Ising star of six spins with a uniform cavity mode

With Pauli matrices X, Y, Z, and no cut-off on the quanta, whose energy is the unit,
H = h + a†a + gV(a + a†), g = 0.3,
h = 0.25(Z₁ + Z₂ + Z₃ + Z₄ + Z₅ + Z₆) − 0.5(Z₁Z₂ + Z₁Z₃ + Z₁Z₄ + Z₁Z₅ + Z₁Z₆),
V = X₁ + X₂ + X₃ + X₄ + X₅ + X₆.
Enclose the lowest energy E.

Bounds, which may include a small safety margin, are rounded outwards (lower ones down, upper ones up). Gaps come from the printed numbers.

h has the lowest level −4.000. With |A|² = A†A, dropping |a + gV|² leaves h − 0.09V² ≥ −4.795, where
V² = 6 + 2(X₁X₂ + X₁X₃ + X₁X₄ + X₁X₅ + X₁X₆ + X₂X₃ + X₂X₄ + X₂X₅ + X₂X₆ + X₃X₄ + X₃X₅ + X₃X₆ + X₄X₅ + X₄X₆ + X₅X₆).
The bound ignores the commutators
C = [h, V] = 0.5i(Y₁ + Y₂ + Y₃ + Y₄ + Y₅ + Y₆) − i(Y₁Z₂ + Z₁Y₂ + Y₁Z₃ + Z₁Y₃ + Y₁Z₄ + Z₁Y₄ + Y₁Z₅ + Z₁Y₅ + Y₁Z₆ + Z₁Y₆),
D = [V, C] = −Z₁ − Z₂ − Z₃ − Z₄ − Z₅ − Z₆ − 4(Y₁Y₂ − Z₁Z₂ + Y₁Y₃ − Z₁Z₃ + Y₁Y₄ − Z₁Z₄ + Y₁Y₅ − Z₁Z₅ + Y₁Y₆ − Z₁Z₆),
C†C = 11.5 − 5Z₁ − Z₂ − Z₃ − Z₄ − Z₅ − Z₆ + 2(X₁X₂ + X₁X₃ + X₁X₄ + X₁X₅ + X₁X₆ + Z₂Z₃ + Z₂Z₄ + Z₂Z₅ + Z₂Z₆ + Z₃Z₄ + Z₃Z₅ + Z₃Z₆ + Z₄Z₅ + Z₄Z₆ + Z₅Z₆) + 0.5(Y₁Y₂ + Y₁Y₃ + Y₁Y₄ + Y₁Y₅ + Y₁Y₆) + 2.5(Y₂Y₃ + Y₂Y₄ + Y₂Y₅ + Y₂Y₆ + Y₃Y₄ + Y₃Y₅ + Y₃Y₆ + Y₄Y₅ + Y₄Y₆ + Y₅Y₆) − Y₁Y₂Z₃ − Y₁Z₂Y₃ − Y₁Y₂Z₄ − Y₁Z₂Y₄ − Y₁Y₂Z₅ − Y₁Z₂Y₅ − Y₁Y₂Z₆ − Y₁Z₂Y₆ − Y₁Y₃Z₄ − Y₁Z₃Y₄ − Y₁Y₃Z₅ − Y₁Z₃Y₅ − Y₁Y₃Z₆ − Y₁Z₃Y₆ − Y₁Y₄Z₅ − Y₁Z₄Y₅ − Y₁Y₄Z₆ − Y₁Z₄Y₆ − Y₁Y₅Z₆ − Y₁Z₅Y₆ − 2(Z₁Y₂Y₃ + Z₁Y₂Y₄ + Z₁Y₂Y₅ + Z₁Y₂Y₆ + Z₁Y₃Y₄ + Z₁Y₃Y₅ + Z₁Y₃Y₆ + Z₁Y₄Y₅ + Z₁Y₄Y₆ + Z₁Y₅Y₆).

Eigenstates have ⟨[H, Va]⟩ = ⟨(C − V)a − gV²⟩ = 0. Adding cg times this and its adjoint turns the square into |a + g(1 − c)V − gcC|², and leaves h − g²[(1 + c²)V² − c(1 − c)D + c²C†C]. Its lowest level, a lower bound on E for any c, is at least −4.699 at c = 0.05, −4.636 at 0.1, −4.605 at 0.15, −4.606 at 0.2 and −4.640 at 0.25 (near the best of eleven values tried, 20 ms in all). For c = 0.15 the operator is
h − 0.092025V² + 0.011475D − 0.002025C†C.

The adiabatic bound works with the coordinate q = (a + a†)/2 instead. The zero-point energy of an oscillator of frequency κ gives a†a ≥ (1 − κ²)q² − (1 − κ)/2, and what is left can be minimized at each q. The lowest level of h + 0.6qV is concave in q, so it lies above its chords, and its slope is at most 3.6 in size. At q = 0, ±0.4, …, ±2.4 it is at least −4.001, −4.199, −4.755, −5.592, −6.643, −7.843, −9.135. With κ = 0.15 the worst piece is −2.439 − 2.6275q + 0.9775q² − 0.425, at q ≈ 1.344, so E ≥ −4.630. A finer and wider grid gives −4.611 at κ = 0.15, and a coherent state at q = 1.2 gives E ≤ −4.151.

Ritz gives −4.198 with 1 quantum, −4.279 with 2, −4.352 with 4 and −4.37977 with 8. From below, E ≥ x if every 64×64 pivot Fₙ = h + n − x − (n + 1)g²VFₙ₊₁⁻¹V is positive, where a completed square shows Fₙ ≥ n/2 for large n. With that and Ritz at 25 quanta, E is in [−4.3803921, −4.3803920] (0.1 s). Relative to the shift from h's level (≈ 0.380) the gaps are 109% (square), 59% (commutator) and 61% (adiabatic).

uncertified means | h | V² | D | C†C
lowest level at c = 0 | −3.54 | 13.91 | 24.87 | 31.35
at c = 0.15 | −3.43 | 15.16 | 24.14 | 30.22
Ritz state, with ⟨a†a⟩ ≈ 0.77 | −3.26 | 14.32 | 21.88 | 34.84

As g varies, with the lower bounds on the left:
g | square | commutator (c) | adiabatic (κ) | E | coherent state
0.075 | −4.035 | −4.022 (0.2) | −4.021 (0.96) | [−4.013, −4.012] | −3.999
0.15 | −4.145 | −4.093 (0.2) | −4.091 (0.82) | [−4.054, −4.053] | −3.999
0.225 | −4.363 | −4.243 (0.2) | −4.227 (0.55) | [−4.141, −4.140] | −3.999
0.3 | −4.795 | −4.605 (0.15) | −4.611 (0.15) | [−4.381, −4.380] | −4.151
0.45 | −7.683 | −7.628 (0.05) | −8.034 (0.05) | [−7.555, −7.554] | −7.539
0.6 | −13.143 | −13.120 (0.03) | −13.588 (0) | [−13.091, −13.090] | −13.080